Random isotopes in a harmonic Cairo pentagonal lattice: the zero-point energy

Atoms of mass 1 on the infinite Cairo pentagonal lattice have one displacement x each. An A site (1/3 of all) has 4 AB bonds, and a B site has 2 AB bonds and 1 BB bond. A bond costs ½K(x_i − x_j)², with K = 2 (AB) and 1 (BB), and each site has a tether 2x². Independently, with probability 1/2, each B atom has its mass multiplied by 4.
Bound the quantum ground-state energy per atom, e, with ħ = 1.

Bounds and ranges, including those in percent, are rounded outwards (lower ends down, upper ends up). Gaps and other percentages come from the printed bounds.

Let ξ = 1 or 1/4 be the factor on a B atom's inverse mass, so that ξ_k = ⟨ξᵏ⟩ = 5/8, 17/32, 65/128, 257/512. With D the force-constant matrix in mass-weighted coordinates, e = ½ tr √D per atom. This is 1.554412 to 1.554413 if every ξ = 1, and 1.062697 to 1.062698 if every ξ = 1/4. It is jointly concave in the ξ's and, as a trace norm, jointly convex in their square roots. By Jensen's inequality, the uniform crystal with ξ = 5/8 gives e ≤ 1.3480, and that with ξ = 9/16 = ⟨√ξ⟩² gives e ≥ 1.3080. With Φ the force constants, D has the spectrum of D′ = √Φ M⁻¹ √Φ, which is linear in the ξ's. Raising one ξ lowers D′^(−1/2), and with it the slope of e in any other, so e is also concave in the probability. Two pure domains thus give e ≥ 1/2 × 1.554412 + 1/2 × 1.062697 ≥ 1.3085.

At most μ₀ = 1 mode per atom can have ω > 0. The moments μ_k = tr Dᵏ per atom are sums over closed walks on the atoms. Staying has the weight 12/m on A and 9/m on B, and stepping along a bond −K/m. Using one B atom j times brings a factor ξ_j:
μ₁ = 4 + 6ξ₁ = 31/4
μ₂ = 48 + (32/3)ξ₁ + 54ξ₂ + (2/3)ξ₁² = 8027/96
μ₃ = 576 + 192ξ₁ + 144ξ₂ + 486ξ₃ + 18ξ₁ξ₂ = 131235/128
μ₄ = 6912 + 3072ξ₁ + (7168/3)ξ₂ + 128ξ₁² + 1728ξ₃ + (64/3)ξ₁ξ₂ + 4374ξ₄ + 216ξ₁ξ₃ + (326/3)ξ₂² = 20475929/1536

Now 2e sums ω over the modes, and μ_k sums ω²ᵏ. By Hölder's inequality, e ≤ ½√(μ₀μ₁) ≤ 1.3920 and e ≥ ½√(μ₁³/μ₂) ≥ 1.1797. Polynomials that are nonnegative for ω ≥ 0 and have no odd power beyond ω, summed over the modes, do better:
(ω − 2)²(ω − 3.5)²(ω² + 11ω + 37.25) = ω⁶ − 39.5ω⁴ + 850.3125ω² − 2329.25ω + 1825.25 ≥ 0, so 4658.5e ≤ 1825.25μ₀ + 850.3125μ₁ − 39.5μ₂ + μ₃, or e ≤ 1.3176.
ω(ω − 3)⁴(ω³ + 12ω² + 52.2ω + 86.4) = ω⁸ − 37.8ω⁶ + 567ω⁴ − 5103ω² + 6998.4ω ≥ 0, so 13996.8e ≥ 5103μ₁ − 567μ₂ + 37.8μ₃ − μ₄, or e ≥ 1.2548.

Such polynomials with n double roots need the moments up to μ_2n, and the best roots are Gauss nodes. The moments are exact, from an expansion in the fluctuations of ξ with the listed number of terms.
n | μ_2n/μ_(2n−1) | terms | e ≥ | e ≤ | gap/upper bound | seconds from n − 1 to n
2 | 13.0 | 190 | 1.273 | 1.317 | 3.3% | 0.004
3 | 13.7 | 723 | 1.3018 | 1.3092 | 0.57% | 0.005
4 | 14.1 | 2545 | 1.30777 | 1.30874 | 0.074% | 0.01
5 | 14.3 | 8539 | 1.308425 | 1.308671 | 0.019% | 0.02
6 | 14.4 | 27985 | 1.308552 | 1.308654 | 0.0078% | 0.05
8 | 14.6 | 281193 | 1.308644 | 1.308648 | 0.00031% | 0.5
In all, 1.308644 ≤ e ≤ 1.308648.

The random mixture lies 0.006% to 0.008% above two pure domains, so zero-point motion strictly favours demixing. At other probabilities, with n = 9:
probability | μ₁ | μ₂ | e ≥ | e ≤ | excess over domains
0.1 | 9.55 | 107.37 | 1.505273 | 1.505275 | 0.002% to 0.003%
0.25 | 8.875 | 37805/384 | 1.431552 | 1.431554 | 0.004% to 0.005%
0.75 | 6.625 | 26429/384 | 1.185693 | 1.185696 | 0.005% to 0.006%
0.9 | 5.95 | 59.975 | 1.111901 | 1.111903 | 0.002% to 0.004%